CH₄⁹⁺ as a centred square, lowest π state: a lower bound from the local energy, built term by term

An electron moves around these fixed nuclei, with positions (x, y, z) in bohr:
  1: charge 6 at (0, 0, 0)
  2: charge 1 at (0.7, 0, 0)
  3: charge 1 at (0, 0.7, 0)
  4: charge 1 at (−0.7, 0, 0)
  5: charge 1 at (0, −0.7, 0)
E is the lowest level that is odd in z. In atomic units, without the constant repulsion between the nuclei, H = −∇²/2 + V, where V is the sum over the nuclei of −(charge)/(distance from the nucleus). The lowest such state is χ = z times a positive function, as it has no nodes beyond those that its symmetry forces. Since ∇²χ = 0, ∇²(χf) = χΔf, where Δf = ∇²f + 2∇χ·∇f/χ.
A variational calculation with many Gaussians gives E ≈ −8.897 (computed). The task is to prove a lower bound without a basis set.

Terms that are alike share a coefficient, and are written as sums:
  Σ is over all the nuclei
  Σ_A is over nucleus 1
  Σ_B is over nuclei 2, 3, 4 and 5
  Σ_K is over the pairs (1, 2), (1, 3), (1, 4) and (1, 5), 0.70 apart
  Σ_L is over the pairs (2, 3), (2, 5), (3, 4) and (4, 5), 0.99 apart
  Σ_T is over the triples (1, 2, 3), (1, 2, 5), (1, 3, 4) and (1, 4, 5)
Inside a sum, a, b and d are the electron's distances from the first, second and third nucleus. So |∇a| = 1 and Δa = 4/a, and c = ∇a·∇b is the cosine of the angle between the directions to the two nuclei. Also r² = x² + y² + z².

The local energy of φ = χ exp(−S) is
  W = Hφ/φ = V + ΔS/2 − |∇S|²/2.
For any state ψ of this symmetry, integration by parts gives ⟨ψ|H − W|ψ⟩ = ∫|∇ψ − ψ∇φ/φ|²/2 ≥ 0, so E ≥ inf W (Barta's inequality). Here S must be finite inside the region. It may have cusps, but no kink across a surface, which would add a delta function to W. W is concave in the coefficients of S, so optimizing them is a convex problem with one constraint for each configuration, and only a few constraints are active. Adding a multiple of f to S changes W at the rate Δf/2 − ∇S·∇f. It can raise the best bound by at most its coefficient times the sum of these rates, weighted by the active constraints' Lagrange multipliers. Limits are for ε → 0⁺. Where W diverges, the constraint is that its leading coefficient is not negative, and the rates are those of that coefficient. The rates use the printed coefficients. Multipliers and optimized values are only computed. The multipliers add up to 1, apart from those where W diverges, and negligible ones are left out. “Proved” means that W ≥ the bound was verified for all configurations by interval arithmetic on boxes, with 1/r as a coordinate far away, and with each pole bounded through its coefficient. Proved bounds are rounded down, and the gaps and their percentages come from the bounds and E as printed.

Start with S = α Σ_A(a) + β Σ_B(a), a product of orbitals on all the nuclei. W's poles at the nuclei must not be negative, so α ≥ 3 and β ≥ 1/2. But far away all the ∇a are parallel, so |∇S|² tends to at least 25, and the best bound is only −25/2. S needs each cusp only near its own nucleus.

Each new term comes from a scan of simple ones, with additive constants sized from the variational calculation. Every candidate in turn is added, with all the coefficients roughly optimized, and one is picked by how close its bound comes to the computed E, with a penalty for a long formula. The other candidates shown are sampled afterwards, favouring those that gain, but leaving out any that beat it or nearly tie. Pairs of the candidates shown are tried too, though some may be skipped. A pair is kept only if it looks clearly better than those tried that include the term picked and have no tiny coefficient. The search also tries dropping a term that it added earlier, or changing any additive constant in it. These tries are reported only when they are adopted.

Round 1. About 140 candidates are tried for a term γf, including these:
  f = ln(Σ(1/(1 + a)²)), for which, with m for the sum, ∇m = Σ((−2/(1 + a)³)∇a), Δm = Σ(6/(1 + a)⁴ − 8/(a(1 + a)³)) and Δf = Δm/m − |∇m|²/m².
  f = 1/(0.1 + r²), Δf = 8r²/(0.1 + r²)³ − 10/(0.1 + r²)².
  f = Σ_T(abd/(a + b + d)²).
  f = ln(5 Σ_A(exp(−2.5a)) + Σ_B(exp(−2.5a))).
  f = Σ_B(ln(1 + a²)), Δf = Σ_B(10/(1 + a²) − 4a²/(1 + a²)²).
  f = Σ_L(1/(a + b)), Δf = Σ_L(−4/(a(a + b)²) − 4/(b(a + b)²) + 4(1 + c)/(a + b)³).
  f = Σ_L(ln(a² + b²)), Δf = Σ_L(20/(a² + b²) − 4a²/(a² + b²)² − 4b²/(a² + b²)² − 8abc/(a² + b²)²).
With all the coefficients optimized again:
  f | best γ | bound
  ln(Σ(1/(1 + a)²)) | −0.60 | −9.19
  1/(0.1 + r²) | no gain (meaning under about 1% of what is left to gain)
  Σ_T(abd/(a + b + d)²) | 1.2 | −9.20
  ln(5 Σ_A(exp(−2.5a)) + Σ_B(exp(−2.5a))) | −0.34 | −9.00
  Σ_B(ln(1 + a²)) | no gain
  Σ_L(1/(a + b)) | −0.78 | −11.01
  Σ_L(ln(a² + b²)) | no gain
Keep ln(5 Σ_A(exp(−2.5a)) + Σ_B(exp(−2.5a))), so that S = α Σ_A(a) + β Σ_B(a) + γ ln(5 Σ_A(exp(−2.5a)) + Σ_B(exp(−2.5a))).
With γ = −0.34, β = 0.2 and α = 2.26, E ≥ −9.003 is proved, which leaves a gap of 0.11 to the computed E.
At the optimum, the active constraints are:
  (1) (0.34, 0.34, 0.46), 0.67 from nucleus 1: multiplier 1
  (2) (ε, 0, 0), on nucleus 1: εW → 2α − 4.39γ − 6 (to three digits), multiplier 0.24

Round 2. About 120 candidates are tried for a term δf, including these:
  f = z²/(1 + r²), Δf = 6/(1 + r²) − 18z²/(1 + r²)² + 8r²z²/(1 + r²)³.
  f = ln(Σ(1/(0.2 + a²))), for which, with m for the sum, ∇m = Σ((−2a/(0.2 + a²)²)∇a), Δm = Σ(8a²/(0.2 + a²)³ − 10/(0.2 + a²)²) and Δf = Δm/m − |∇m|²/m².
  f = Σ_K((a − b)²/(a + b)²), Δf = Σ_K(8(a − b)/(a(a + b)²) − 8(a − b)/(b(a + b)²) + 4(1 − c)/(a + b)² − 8(a − b)²/(a(a + b)³) − 8(a − b)²/(b(a + b)³) + 12(1 + c)(a − b)²/(a + b)⁴).
One more from the sample is left out, because its weighted sum of rates is unreliable.
With all the coefficients optimized again:
  f | rates at (1), (2) | weighted sum | best δ | bound
  z²/(1 + r²) | 0.13, 0 | 0.13 | no gain
  ln(Σ(1/(0.2 + a²))) | 0.83, 0 | 0.83 | 0.13 | −8.933
  Σ_K((a − b)²/(a + b)²) | 1.8, −46 | −9.2 | −0.0053 | −8.976
Keep ln(Σ(1/(0.2 + a²))), so that S = α Σ_A(a) + β Σ_B(a) + γ ln(5 Σ_A(exp(−2.5a)) + Σ_B(exp(−2.5a))) + δ ln(Σ(1/(0.2 + a²))).
With δ = 0.126, γ = −0.47, β = 0.243 and α = 2.042, E ≥ −8.934 is proved, which leaves a gap of 0.037.
At the optimum, the active constraints are:
  (1) (0.42, 0.42, 0.36), 0.62 from nuclei 2 and 3: multiplier 0.65
  (2) (0, 0, 0.27), 0.27 from nucleus 1: multiplier 0.18
  (3) (0, 0, 1.2), 1.2 from nucleus 1: multiplier 0.17

Round 3. About 120 candidates are tried for a term ηf, including these:
  f = ln(10 Σ_A(exp(−6a)) + Σ_B(exp(−6a))).
  f = Σ_T(ln(a + b + d)).
  f = Σ_K(ln(1 + (a − b)²)), Δf = Σ_K(8(a − b)/(a(1 + (a − b)²)) − 8(a − b)/(b(1 + (a − b)²)) + 4(1 − c)/(1 + (a − b)²) + 8(a − b)²(c − 1)/(1 + (a − b)²)²).
  f = Σ_K(1/(0.1 + ab)), Δf = Σ_K(−4a/(b(0.1 + ab)²) − 4b/(a(0.1 + ab)²) − 2c/(0.1 + ab)² + 2a²/(0.1 + ab)³ + 2b²/(0.1 + ab)³ + 4abc/(0.1 + ab)³).
  f = ln(Σ(1/(0.3 + a)²)), for which, with m for the sum, ∇m = Σ((−2/(0.3 + a)³)∇a), Δm = Σ(6/(0.3 + a)⁴ − 8/(a(0.3 + a)³)) and Δf = Δm/m − |∇m|²/m².
One more from the sample is left out, because its weighted sum of rates is unreliable.
With all the coefficients optimized again:
  f | rates at (1), (2), (3) | weighted sum | best η | bound
  ln(10 Σ_A(exp(−6a)) + Σ_B(exp(−6a))) | 4.9, −24, 13 | 1.1 | 0.013 | −8.923
  Σ_T(ln(a + b + d)) | −2.15, 13.1, −6.99 | −0.23 | −0.025 | −8.930
  Σ_K(ln(1 + (a − b)²)) | 0.24, −5.7, 1.4 | −0.63 | −0.032 | −8.924
  Σ_K(1/(0.1 + ab)) | 18, −56, 10 | 3.3 | 0.00029 | −8.932
  ln(Σ(1/(0.3 + a)²)) | 0.79, −4.5, 2.9 | 0.20 | 0.014 | −8.931
Keep ln(10 Σ_A(exp(−6a)) + Σ_B(exp(−6a))), so that S = α Σ_A(a) + β Σ_B(a) + γ ln(5 Σ_A(exp(−2.5a)) + Σ_B(exp(−2.5a))) + δ ln(Σ(1/(0.2 + a²))) + η ln(10 Σ_A(exp(−6a)) + Σ_B(exp(−6a))).
With η = 0.013, δ = 0.12, γ = −0.49, β = 0.234 and α = 2.087, E ≥ −8.925 is proved, which leaves a gap of 0.028.
At the optimum, the active constraints are:
  (1) (0.45, 0, 0.45), 0.51 from nucleus 2: multiplier 0.36
  (2) (0, 0, 0.9), 0.90 from nucleus 1: multiplier 0.26
  (3) (0, 0, 0.3), 0.30 from nucleus 1: multiplier 0.22
  (4) (0.4, 0.7, 0), 0.40 from nucleus 3: multiplier 0.1
  (5) (0.33, 0.33, 0.51), 0.69 from nucleus 1: multiplier 0.06

Round 4. About 110 candidates are tried for a term ζf, including these:
  f = Σ_B(ln(2 + a)), Δf = Σ_B(4/(a(2 + a)) − 1/(2 + a)²).
  f = Σ_B(ln(0.2 + a)), Δf = Σ_B(4/(a(0.2 + a)) − 1/(0.2 + a)²).
  f = ln(2 Σ_A(exp(−6a)) + Σ_B(exp(−6a))).
  f = Σ_L(ln(0.1 + ab)), Δf = Σ_L(4a/(b(0.1 + ab)) + 4b/(a(0.1 + ab)) + 2c/(0.1 + ab) − a²/(0.1 + ab)² − b²/(0.1 + ab)² − 2abc/(0.1 + ab)²).
The rates are left out, because not all their weighted sums are reliable.
With all the coefficients optimized again:
  f | best ζ | bound
  Σ_B(ln(2 + a)) | −0.047 | −8.9214
  Σ_B(ln(0.2 + a)) | −0.043 | −8.9113
  ln(2 Σ_A(exp(−6a)) + Σ_B(exp(−6a))) | −0.0013 | −8.9231
  Σ_L(ln(0.1 + ab)) | −0.012 | −8.9139
Keep Σ_B(ln(0.2 + a)), so that S = α Σ_A(a) + β Σ_B(a) + γ ln(5 Σ_A(exp(−2.5a)) + Σ_B(exp(−2.5a))) + δ ln(Σ(1/(0.2 + a²))) + η ln(10 Σ_A(exp(−6a)) + Σ_B(exp(−6a))) + ζ Σ_B(ln(0.2 + a)).
With ζ = −0.043, η = 0.015, δ = 0.05, γ = −0.441, β = 0.2614 and α = 2.13, E ≥ −8.9121 is proved, which leaves a gap of 0.015.
At the optimum, the active constraints are:
  (1) (0, 0, 0.9), 0.90 from nucleus 1: multiplier 0.41
  (2) (0.3, 0.3, 0.36), 0.56 from nucleus 1: multiplier 0.27
  (3) (0, 0, 0.26), 0.26 from nucleus 1: multiplier 0.15
  (4) (0.65, 0.34, 0), 0.34 from nucleus 2: multiplier 0.09
  (5) (0.43, 0.43, 0), 0.51 from nuclei 2 and 3: multiplier 0.08
  (6) (0.7 + ε, 0, 0), on nucleus 2: εW → 2β − 2.42γ − 10.4η + 10ζ − 1 (to three digits), multiplier 0.011

Round 5. About 80 candidates are tried for a term κf, including these:
  f = Σ_T(abd/(a + b + d)³).
  f = Σ_L((a − b)⁴), Δf = Σ_L(16(a − b)³/a − 16(a − b)³/b + 24(1 − c)(a − b)²).
  f = Σ_K((a − b)²/(a + b)²).
  f = Σ_B(ln(0.3 + a²)), Δf = Σ_B(10/(0.3 + a²) − 4a²/(0.3 + a²)²).
  f = x²y²/(1 + r²)³, Δf = 2x²/(1 + r²)³ + 2y²/(1 + r²)³ − 78x²y²/(1 + r²)⁴ + 48r²x²y²/(1 + r²)⁵.
  f = Σ_L(1/(a + b)).
With all the coefficients optimized again:
  f | rates at (1), (2), (3), (4), (5), (6) | weighted sum | best κ | bound
  Σ_T(abd/(a + b + d)³) | −0.055, −0.13, 0.35, 0.19, −0.063, 0.57 | 0.013 | 0.024 | −8.9111
  Σ_L((a − b)⁴) | 0, 0.15, 0, −14, −8.0, −16 | −2.0 | −0.0034 | −8.9074
  Σ_K((a − b)²/(a + b)²) | 0.84, 2.8, −9.7, −1.6, 1.7, −11 | −0.48 | −0.0024 | −8.9107
  Σ_B(ln(0.3 + a²)) | −8.35, 3.78, 9.38, 4.76, 7.33, 0 | 0.019 | no gain
  x²y²/(1 + r²)³ | 0, −0.065, 0, −0.25, −0.35, 0 | −0.068 | −0.058 | −8.9085
  Σ_L(1/(a + b)) | 2.9, −1.0, −2.9, −3.1, −5.2, −4.1 | −0.26 | −0.0051 | −8.9110
Keep Σ_L((a − b)⁴), so that S = α Σ_A(a) + β Σ_B(a) + γ ln(5 Σ_A(exp(−2.5a)) + Σ_B(exp(−2.5a))) + δ ln(Σ(1/(0.2 + a²))) + η ln(10 Σ_A(exp(−6a)) + Σ_B(exp(−6a))) + ζ Σ_B(ln(0.2 + a)) + κ Σ_L((a − b)⁴).
With κ = −0.0034, ζ = −0.044, η = 0.016, δ = 0.048, γ = −0.4252, β = 0.2643 and α = 2.164, E ≥ −8.9077 is proved, which leaves a gap of 0.011.

In all, S = 2.164 Σ_A(a) + 0.2643 Σ_B(a) − 0.4252 ln(5 Σ_A(exp(−2.5a)) + Σ_B(exp(−2.5a))) + 0.048 ln(Σ(1/(0.2 + a²))) + 0.016 ln(10 Σ_A(exp(−6a)) + Σ_B(exp(−6a))) − 0.044 Σ_B(ln(0.2 + a)) − 0.0034 Σ_L((a − b)⁴)
gives E ≥ −8.9077. The gap is 0.12% of the binding energy, −E.